Quantum Max Cut on a graph with 7 vertices and 13 edges

On 7 qubits, hᵢⱼ = (1 − SWAPᵢⱼ)/2 projects on a singlet. Bound the top eigenvalue λ of Σ hᵢⱼ over the 13 edges 1–2, 2–3, 2–4, 2–6, 3–4, 3–6, 3–7, 4–5, 4–6, 4–7, 5–6, 5–7, 6–7.

Bounds are rounded outwards (lower ones down, upper ones up). Percentages come from the printed bounds, and the share of λ that the matching achieves is rounded down.

Any state's score bounds λ from below. A maximum cut, {1,4,6,7} | {2,3,5}, misses 2–3, 4–6, 4–7, 6–7, and scores 9/2 as a product state. Singlets on the matching 2–6, 3–7, 4–5 leave 1/4 on the other edges, and score 3 + 10/4 = 5.5.

From above, a star of d edges has Σh ≤ (d+1)/2, so the positive parts of 2⟨h⟩ − 1 form a fractional matching. Its dual, yᵢ + yⱼ ≥ 1 with y = 1 on {2} and 1/2 on {3…7} (0 elsewhere), gives λ ≤ (13 + 3.5)/2 = 8.25.

Squares of Hermitian operators are nonnegative, and expand by h² = h and {hᵢⱼ, hᵢₖ} = (hᵢⱼ + hᵢₖ − hⱼₖ)/2. Images are under (4 6).
  (5 − 3h₁₂ − 2(h₂₃ + h₂₄ + h₂₆))² = 25 − 12h₁₂ − 9(h₂₃ + h₂₄ + h₂₆) − 3(h₁₃ + h₁₄ + h₁₆) − 2(h₃₄ + h₃₆ + h₄₆), weight 20
  (6 − 2h₂₃ − 3(h₃₄ + h₃₆ + h₃₇))² = 36 − 11h₂₃ − 15(h₃₄ + h₃₆ + h₃₇) − 3(h₂₄ + h₂₆ + h₂₇) − 4.5(h₄₆ + h₄₇ + h₆₇), weight 3
  (4 − h₂₄ − 2(h₃₄ + h₄₅ + h₄₆ + h₄₇))² = 16 − 3h₂₄ − 5(h₃₄ + h₄₅ + h₄₆ + h₄₇) − (h₂₃ + h₂₅ + h₂₆ + h₂₇) − 2(h₃₅ + h₃₆ + h₃₇ + h₅₆ + h₅₇ + h₆₇), weight 13, 2 images
  (9 − 5(h₄₅ + h₅₆ + h₅₇))² = 81 − 40(h₄₅ + h₅₆ + h₅₇) − 12.5(h₄₆ + h₄₇ + h₆₇), weight 3
  (6 − 3(h₃₇ + h₄₇ + h₆₇) − 4h₅₇)² = 36 − 12(h₃₇ + h₄₇ + h₆₇) − 14h₅₇ − 4.5(h₃₄ + h₃₆ + h₄₆) − 6(h₃₅ + h₄₅ + h₅₆), weight 5
  (3 − 2(h₃₄ + h₃₇ + h₄₇))² = 9 − 6(h₃₄ + h₃₇ + h₄₇), weight 7, 2 images
The weighted sum is ≥ 0, with constant 20×25 + 3×36 + 2×13×16 + 3×81 + 5×36 + 2×7×9 = 1573. Dropping non-edges, each coefficient of −h should reach 241:
  1–2: 20×12 = 240, short by 1
  2–3: 20×9 + 3×11 + 2×13×1 = 239, short by 2
  2–4, 2–6: 20×9 + 3×3 + 13×3 + 13×1 = 241
  3–4, 3–6: 20×2 + 3×15 + 13×5 + 13×2 + 5×4.5 + 7×6 = 240.5, short by 0.5 each
  3–7: 3×15 + 2×13×2 + 5×12 + 2×7×6 = 241
  4–5, 5–6: 13×5 + 13×2 + 3×40 + 5×6 = 241
  4–6: 20×2 + 3×4.5 + 2×13×5 + 3×12.5 + 5×4.5 = 243.5
  4–7, 6–7: 3×4.5 + 13×5 + 13×2 + 3×12.5 + 5×12 + 7×6 = 244
  5–7: 2×13×2 + 3×40 + 5×14 = 242
Since h ≤ 1, λ ≤ (1573 + 4)/241 < 6.5436.

Diagonalization certifies 6.16532 ≤ λ ≤ 6.16533. Measured from the lower end, the stars are 34% off and these squares 6.1%. At level k of a hierarchy, a semidefinite program finds the best sum of squares of degree-k polynomials in Paulis or swaps:
  Pauli level 1 (16 moments): λ ≤ 7.7297, 25% off
  swap level 1 (81 moments): λ ≤ 6.2442, 1.3% off
  Pauli level 2 (81 moments): λ ≤ 6.2053, 0.65% off
  swap level 2 (141 moments, 0.5 s): λ ≤ 6.16533, <0.001% off

Uncertified ⟨h⟩ at swap level 1 (in brackets, the top eigenstate), for one edge of each symmetry class: 0.76 (0.68) on 1–2, 0.37 (0.39) on 2–3, 0.51 (0.58) on 2–4, 0.43 (0.35) on 3–4, 0.68 (0.80) on 3–7, 0.63 (0.65) on 4–5, 0.16 (0.00) on 4–6, 0.35 (0.35) on 4–7, 0.43 (0.45) on 5–7. The relaxation puts 7.682 on the 21 pairs within {1…7}, where a total spin ≥ 1/2 allows (7 − 1)(7 + 3)/8 = 7.5. That constraint alone gives 6.2003, closing 56% of the gap. Summed before rounding, the relaxation puts 4.091 on 3–4, 3–6, 3–7, 4–5, 4–6, 4–7, 5–6, 5–7, 6–7, whose top eigenvalue is ≈ 4.000. That constraint alone gives 6.2321, closing 15% of the gap.

Total spin 7/2 scores 0. For each lower total spin S, the top eigenvalue, and its bound from swap level 1 with ⟨hS²⟩ = S(S+1)⟨h⟩ imposed:
  S = 5/2, irrep [6,1], dimension 7 − 1 = 6: 3.087; bound 3.087
  S = 3/2, irrep [5,2], dimension 21 − 7 = 14: 5.146; bound 5.162
  S = 1/2, irrep [4,3], dimension 35 − 21 = 14: 6.165; bound 6.192
Only S = 1/2 has a bound reaching λ.

By the printed squares alone, the matching achieves 5.5/6.5436 ≥ 84.0% of λ.